At which order in the interaction does each density-matrix bound fail? The pentadienyl cation (C₅H₇⁺) with its C1–C2–C3–C4 dihedral at 120°, (4e, 5o)

The model geometry is planar C2v, with these bond lengths in Å: C1–C2, C4–C5 1.36; C2–C3, C3–C4 1.40; C1–H1, C5–H7 1.08; C1–H2, C5–H6 1.08; C2–H3, C4–H5 1.08; C3–H4 1.09. Angles: C4–C3–C2 124°, C1–C2–C3 122°, H3–C2–C3 118°, H1–C1–C2 121°, H2–C1–C2 122°. Dihedrals: C4–C3–C2–C1 180°, H1–C1–C2–C3 180°. From there the two halves turn rigidly about C2–C3, until the dihedral C1–C2–C3–C4 is 120°. H is the Coulomb Hamiltonian of 4 electrons in the 5 active orbitals of a singlet CASSCF/6-31G solution, with 16 inner orbitals kept full. The orbitals listed are the canonical Hartree–Fock orbitals of this H. This finite model is defined by its integrals in double precision, and its lower bounds say nothing about the continuum.

Orbitals (main atomic weights):
1: π(C3–C4, C4–C5); C4 2p 42%, C3 2p 22%, C5 2p 21%
2: π(C1–C2); C2 2p 43%, C1 2p 36%
3: nonbonding; C3 2p 46%, C5 2p 42%
4: π*(C1–C2); C1 2p 45%, C2 2p 35%
5: π*(C3–C4, C4–C5); C4 2p 37%, C3 2p 25%, C5 2p 17%

The determinant Φ with occupations |22000⟩ lies at −193.0173 hartree. E is H's lowest singlet eigenvalue, in millihartree (mEh) from there, and −E will be called the correlation energy. Now let F be Φ's Fock operator and H(λ) = F + λ(H − F), with integrals again in double precision. E(λ) is its lowest singlet eigenvalue minus ⟨Φ|H(λ)|Φ⟩. How do the lower bounds on E(λ)/λ² depend on λ?

Energy bounds are rounded outwards (lower ones down, upper ones up). The gaps and percentages that follow come from the printed numbers, and are rounded up where marked ≤.

⟨H⟩ is linear in the one- and two-electron density matrices (the moments), so its minimum under conditions that every state obeys is a lower bound, here certified in interval arithmetic. The minimizing moments are called the optimum. With annihilators a, occupations n = a†a and their total N, ⟨B†B⟩ ≥ 0 for any linear combination B of monomials aa (D), a†a† (Q) or a†a (G). For aaa (T1) or a†aa (T2), the three-electron terms cancel in ⟨B†B + BB†⟩ ≥ 0. The moments are spin-invariant, and obey the sum rules ⟨X(N − 4)⟩ = ⟨XS_z⟩ = 0 for X = 1 or a†a.

The orbital energies are −638, −555, −177, 25, 123 mEh. As λ → 0, E/λ² tends to the MP2 energy. In it, moving electrons i,j → a,b gives −c(x² + y² − xy)/Δ, with the repulsion integrals x = (i,a|j,b) and y = (i,b|j,a), the rise Δ in orbital energies, and c = 1, 2 or 4 orderings of the indices. The largest terms are:
2,2 → 4,4: (2,4|2,4) = 101, so −101²/1160 = −8.8
1,1 → 3,3: (1,3|1,3) = 79, so −79²/922 = −6.8
1,1 → 5,5: (1,5|1,5) = 74, so −74²/1522 = −3.6
1,2 → 4,5: (1,4|2,5) = −32 and (1,5|2,4) = −31, so −4×(32² + 31² − 32×31)/1341 = −3.0
1,2 → 3,4: (1,3|2,4) = −30 and (1,4|2,3) = −14, so −4×(30² + 14² − 30×14)/1041 = −2.6
2,2 → 3,3: (2,3|2,3) = 35, so −35²/756 = −1.6
2,2 → 4,5: (2,4|2,5) = 28, so −2×28²/1258 = −1.2
From unrounded integrals, all terms add up to −34.23 (uncertified).

Bounds on E/λ², from above by the numerically exact full-CI state Ψ, with each gap as a share of that correlation energy. Pauli caps each spin orbital at one electron, and – was not solved. At λ = 2, the lowest state is no longer one that resembles Φ.
λ | weight of Φ | upper | D+Pauli | DQ | DG | DQG | DQG+T1 | DQG+T1+T2
1/32 | 0.99997 | −34.6917 | −14913 (42887%) | −64.0 (84%) | −35.274 (1.7%) | −35.107 (1.2%) | −34.7028 (0.032%) | –
1/16 | 0.99987 | −35.1614 | −7498 (21225%) | −64.3 (83%) | −35.773 (1.7%) | −35.584 (1.2%) | −35.1717 (0.029%) | –
1/8 | 0.9995 | −36.1403 | −3789 (10384%) | −65.0 (80%) | −36.822 (1.9%) | −36.587 (1.2%) | −36.1510 (0.030%) | −36.1404 (≤ 0.00028%)
1/4 | 0.9976 | −38.2717 | −1933 (4951%) | −66.6 (74%) | −39.133 (2.3%) | −38.800 (1.4%) | −38.2906 (0.049%) | −38.2718 (≤ 0.00027%)
1/2 | 0.9877 | −43.3834 | −1003 (2212%) | −70.5 (63%) | −44.794 (3.3%) | −44.218 (1.9%) | −43.4498 (0.15%) | −43.3836 (≤ 0.00047%)
1 | 0.911 | −58.8923 | −537 (812%) | −89.1 (51%) | −62.81 (6.7%) | −61.23 (4.0%) | −59.180 (0.49%) | −58.8967 (0.0075%)
2 | 0.000 | −142.932 | −340.3 (138%) | −324.7 (127%) | −147.92 (3.5%) | −147.90 (3.5%) | −145.97 (2.1%) | −143.210 (0.19%)
−1/2 | 0.9947 | −28.2821 | −587 (1976%) | −60.9 (115%) | −28.836 (2.0%) | −28.751 (1.7%) | −28.3804 (0.35%) | −28.2822 (≤ 0.00036%)
−1 | 0.985 | −24.1124 | −334 (1285%) | −62.7 (160%) | −24.799 (2.8%) | −24.694 (2.4%) | −24.3014 (0.78%) | −24.1133 (0.0037%)
seconds at λ = 1 | – | – | 0.02 | 0.02 | 0.03 | 0.04 | 0.06 | 0.3

If a gap in E goes as λᵖ, then doubling λ multiplies the gap in E/λ² by 2ᵖ⁻².
conditions | λ | p
D+Pauli | 1/32 to 1/16 | 2 + log₂(7462.8386/14878.3083) = 1.0
DQ | 1/32 to 1/16 | 2 + log₂(29.1386/29.3083) = 2.0
DG | 1/32 to 1/16 | 2 + log₂(0.6116/0.5823) = 2.1
DQG | 1/32 to 1/16 | 2 + log₂(0.4226/0.4153) = 2.0
DQG+T1 | 1/32 to 1/16 | 2 + log₂(0.0103/0.0111) = 1.9
To judge by these couplings: D+Pauli fails already at first order; DQ, DG, DQG and DQG+T1 get the second-order (MP2) term wrong; DQG+T1+T2 is too tight to measure.

An eigenvalue is the least value of a condition's mean square over B with coefficients of norm 1. These are uncertified, like the moments below (– if above −10⁻⁵).
λ | 1/8 | 1/4 | 1/2 | 1 | 2 | −1/2 | −1
G at the DQ optimum | −0.0026 | −0.011 | −0.049 | −0.47 | −1.0 | −0.028 | −0.089
T1 at the DQG optimum | −0.00004 | −0.00021 | −0.0011 | −0.0088 | −0.090 | −0.00049 | −0.0017
T2 at the DQG optimum | −0.00006 | −0.00028 | −0.0015 | −0.011 | −0.12 | −0.00065 | −0.0021

At λ = 1/4, the DQ optimum violates G, for example on orbitals 3 [nonbonding] and 4 [π*(C1–C2)]. Take B₁ = a†₃↑a₄↑ and B₂ = a†₄↓a₃↓.
rounded mean of | Ψ | DQ
B₁†B₁ = (1−n₃↑)n₄↑ = n₄↑ − n₃↑n₄↑ | 0.0010 | 0.0001
B₂†B₂ = n₃↓(1−n₄↓) = n₃↓ − n₃↓n₄↓ | 0.0009 | 0.0000
B₁†B₂ = a†₄↑a₃↑a†₄↓a₃↓ = a†₄↑a†₄↓a₃↓a₃↑ | 0.0004 | 0.0012
In the last column B₂ has a mean square of about zero, which by Cauchy–Schwarz leaves no room for such a cross term. For B = B₁ − B₂, ⟨B†B⟩ = 0.0001 + 0.0000 − 2×0.0012 = −0.0023, against 0.0011 in Ψ.

At λ = 1/4, the DQG optimum violates T1, for example on orbitals 1 [π(C3–C4, C4–C5)], 2 [π(C1–C2)], 3 [nonbonding] and 4 [π*(C1–C2)]. Take B₁ = a₃↑a₂↓a₁↑, B₂ = a₄↓a₂↑a₁↑ and B₃ = a₃↓a₂↑a₁↑ (braces are anticommutators).
rounded mean of | Ψ | DQG
{B₁†, B₁} = n₁↑n₂↓n₃↑ + (1−n₁↑)(1−n₂↓)(1−n₃↑) = 1 − n₁↑ − n₂↓ − n₃↑ + n₁↑n₂↓ + n₁↑n₃↑ + n₂↓n₃↑ | 0.000242 | 0.000176
{B₂†, B₂} = n₁↑n₂↑n₄↓ + (1−n₁↑)(1−n₂↑)(1−n₄↓) | 0.000034 | 0.000122
{B₃†, B₃} = n₁↑n₂↑n₃↓ + (1−n₁↑)(1−n₂↑)(1−n₃↓) | 0.000035 | 0.000057
{B₁†, B₂} = [n₁↑ + (1−n₁↑)]a†₂↓a†₃↑a₄↓a₂↑ = a†₂↓a†₃↑a₄↓a₂↑ | 0.000052 | 0.000100
{B₁†, B₃} = [n₁↑ + (1−n₁↑)]a†₂↓a†₃↑a₃↓a₂↑ = a†₂↓a†₃↑a₃↓a₂↑ | 0.000034 | 0.000059
{B₂†, B₃} = [n₁↑n₂↑ − (1−n₁↑)(1−n₂↑)]a†₄↓a₃↓ = −(1 − n₁↑ − n₂↑)a†₄↓a₃↓ | 0.000000 | −0.000072
For B = B₁ − B₂ − B₃, the last column gives ⟨B†B + BB†⟩ = 0.000176 + 0.000122 + 0.000057 − 2×0.000100 − 2×0.000059 − 2×0.000072 = −0.000107, against 0.000139 in Ψ.

At λ = 1/4, the DQG optimum violates T2, for example on orbitals 1 [π(C3–C4, C4–C5)], 2 [π(C1–C2)], 3 [nonbonding] and 4 [π*(C1–C2)]. Take B₁ = a†₁↓a₃↑a₂↑ and B₂ = a†₃↓a₄↑a₃↑.
rounded mean of | Ψ | DQG
{B₁†, B₁} = (1−n₁↓)n₂↑n₃↑ + n₁↓(1−n₂↑)(1−n₃↑) = n₁↓ − n₁↓n₂↑ − n₁↓n₃↑ + n₂↑n₃↑ | 0.00132 | 0.00105
{B₂†, B₂} = n₃↑(1−n₃↓)n₄↑ + (1−n₃↑)n₃↓(1−n₄↑) | 0.00005 | 0.00002
{B₁†, B₂} = −[n₃↑ + (1−n₃↑)]a†₂↑a†₃↓a₄↑a₁↓ = −a†₂↑a†₃↓a₄↑a₁↓ | −0.00019 | −0.00028
In the last column the cross term's size exceeds the Cauchy–Schwarz limit √(0.00105×0.00002) = 0.00014. For B = B₁ + 3B₂, ⟨B†B + BB†⟩ = 0.00105 + 9×0.00002 − 6×0.00028 = −0.00045, against 0.00063 in Ψ.

At λ = 2, the DQ optimum violates G, for example on orbitals 1 [π(C3–C4, C4–C5)], 2 [π(C1–C2)], 4 [π*(C1–C2)] and 5 [π*(C3–C4, C4–C5)]. Take B₁ = a†₂↓a₄↓ and B₂ = a†₁↑a₅↑.
rounded mean of | Ψ | DQ
B₁†B₁ = (1−n₂↓)n₄↓ = n₄↓ − n₂↓n₄↓ | 0.210 | 0.195
B₂†B₂ = (1−n₁↑)n₅↑ = n₅↑ − n₁↑n₅↑ | 0.090 | 0.164
B₁†B₂ = a†₄↓a₂↓a†₁↑a₅↑ = −a†₁↑a†₄↓a₅↑a₂↓ | 0.063 | 0.544
In the last column the cross term's size exceeds the Cauchy–Schwarz limit √(0.195×0.164) = 0.179. For B = B₁ − B₂, ⟨B†B⟩ = 0.195 + 0.164 − 2×0.544 = −0.729, against 0.174 in Ψ.

At λ = −1, the DG optimum violates Q, for example on orbitals 1 [π(C3–C4, C4–C5)], 2 [π(C1–C2)], 3 [nonbonding] and 4 [π*(C1–C2)]. Take B₁ = a†₃↑a†₃↓, B₂ = a†₄↑a†₄↓, B₃ = a†₂↑a†₂↓ and B₄ = a†₁↑a†₁↓.
rounded mean of | Ψ | DG
B₁†B₁ = (1−n₃↑)(1−n₃↓) = 1 − n₃↑ − n₃↓ + n₃↑n₃↓ | 0.99256 | 0.99272
B₂†B₂ = (1−n₄↑)(1−n₄↓) = 1 − n₄↑ − n₄↓ + n₄↑n₄↓ | 0.99263 | 0.99207
B₃†B₃ = (1−n₂↑)(1−n₂↓) = 1 − n₂↑ − n₂↓ + n₂↑n₂↓ | 0.00582 | 0.00663
B₄†B₄ = (1−n₁↑)(1−n₁↓) = 1 − n₁↑ − n₁↓ + n₁↑n₁↓ | 0.00594 | 0.00588
B₁†B₂ = a₃↓a₃↑a†₄↑a†₄↓ = a†₄↑a†₄↓a₃↓a₃↑ | 0.00276 | 0.00318
B₁†B₃ = a₃↓a₃↑a†₂↑a†₂↓ = a†₂↑a†₂↓a₃↓a₃↑ | 0.03634 | 0.03996
B₁†B₄ = a₃↓a₃↑a†₁↑a†₁↓ = a†₁↑a†₁↓a₃↓a₃↑ | 0.06251 | 0.06300
B₂†B₃ = a₄↓a₄↑a†₂↑a†₂↓ = a†₂↑a†₂↓a₄↓a₄↑ | 0.05875 | 0.05708
B₂†B₄ = a₄↓a₄↑a†₁↑a†₁↓ = a†₁↑a†₁↓a₄↓a₄↑ | 0.01748 | 0.02212
B₃†B₄ = a₂↓a₂↑a†₁↑a†₁↓ = a†₁↑a†₁↓a₂↓a₂↑ | 0.00361 | 0.00201
For B = 3B₁ + 2B₂ − 24B₃ − 27B₄, the last column gives ⟨B†B⟩ = 9×0.99272 + 4×0.99207 + 576×0.00663 + 729×0.00588 + 12×0.00318 − 144×0.03996 − 162×0.06300 − 96×0.05708 − 108×0.02212 + 1296×0.00201 = −0.17760, against 2.41040 in Ψ.

The DQ gap is 7.7 times the DG gap with repulsion (λ = 1), and 56 times it with attraction (λ = −1).